Dicke model of 20 qubits with a diamagnetic term and a direct dipole coupling

N = 20 qubits with Pauli matrices X, Y, Z couple to an untruncated mode through q = a + a† and y = ΣXᵢ/√N. In units of a's quantum,
H = a†a + 0.125ΣZᵢ + 0.1q² + 0.3qy + 0.25y².
Enclose the ground energy E over all spin sectors, and ⟨q²⟩.

Bounds are rounded outwards (lower ones down, upper ones up), and product states' energies are rounded up. Gaps come from the printed numbers.

With |A|² = A†A, a†a = |a − a†|²/4 + q²/4 − 1/2, so the commuting coordinates x = (q, y) have the potential xᵀKx/4, with K = [1.4, 0.6; 0.6, 1]. The qubits' splitting is Δ = 0.25. If their total spin were an oscillator (Holstein–Primakoff), the squared frequencies would be the eigenvalues of diag(1, 0.25)(K + diag(0, 0.25)), so z² − 1.7125z + 0.3475 = 0 and z ≈ 0.235, 1.48. The unrounded roots estimate E as (Σ√z − 1.25)/2 − 2.5 ≈ −2.27478. A product state with ⟨X⟩ = 0, and each mode in its best Gaussian state, gives E ≤ −2.15839. Ritz's method on 1701 permutation-symmetric states about it gives E ≤ −2.27428, a gain of C ≈ 0.116.

From below, subtract |A|²/4 for one operator A on each mode and each qubit, as if the ground state were a Gaussian in x.
For a: A = (a − a†) + 1.17q + 0.36y. Its commutator leaves (1.17 − 1)/2 = 0.085.
For a qubit: A = −icY + 0.48(X − y/√20) + (0.17q + 1.04y)/√20. Its own X has the weight 0.48 + (1.04 − 0.48)/20 = 0.508, so c = 0.25/0.508 ≈ 0.492126 makes the commutator supply 0.125Z. In the sum over the group, Σ(X − y/√N)² = N − y² and its cross terms cancel, so the group costs 20(c² + 0.48²)/4 ≤ 2.36294.
Let W's rows be the linear forms in x that end each A. What is left of K is
K + diag(0, 0.48²) − WᵀW = [0.0022, 0.002; 0.002, 0.0192].
That is positive semidefinite, with the nonzero pivots 0.0022, 0.017, so E ≥ 0.085 − 2.36294 = −2.27794.

With more digits, and with parts of W left out:
restriction | lower bound | gap/C | time
no x in the mode's A (adiabatic) | −2.846 | 4.9 | 10 ms
W diagonal | −2.469 | 1.7 | 10 ms
no q in the qubits' A | −2.2841 | 0.085 | 10 ms
no y in the mode's A | −2.320 | 0.39 | 10 ms
no restriction | −2.27490 | 0.0053 | 10 ms
The oscillator estimate lies inside the enclosure.

Re-optimized squares give H + 0.05q² ≥ −2.23165 and H − 0.05q² ≥ −2.32198. Subtracting E ≤ −2.27428 and dividing shows 0.8526 ≤ ⟨q²⟩ ≤ 0.954 in the ground state, where a's vacuum has 1.

With one thing changed, and C taken afresh in each row:
change | product state's energy (⟨X⟩ = 0) | oscillator estimate | E | gap/C
mode–qubit couplings × 0.25 | −2.15839 | −2.25511 | [−2.25528, −2.25452] | 0.0079
× 0.5 | −2.15839 | −2.25884 | [−2.25900, −2.25827] | 0.0073
× 0.75 | −2.15839 | −2.26528 | [−2.26541, −2.26473] | 0.0064
× 1.5 | −2.15839 | −2.30615 | [−2.30633, −2.30586] | 0.0032
× 2 | −2.15839 | −2.37179 | [−2.37255, −2.37204] | 0.0024
each N × 4 | −9.65839 | −9.77478 | [−9.77481, −9.77465] | 0.0014
each N × 20 | −49.658392 | −49.774782 | [−49.774789, −49.774757] | 2.7e-4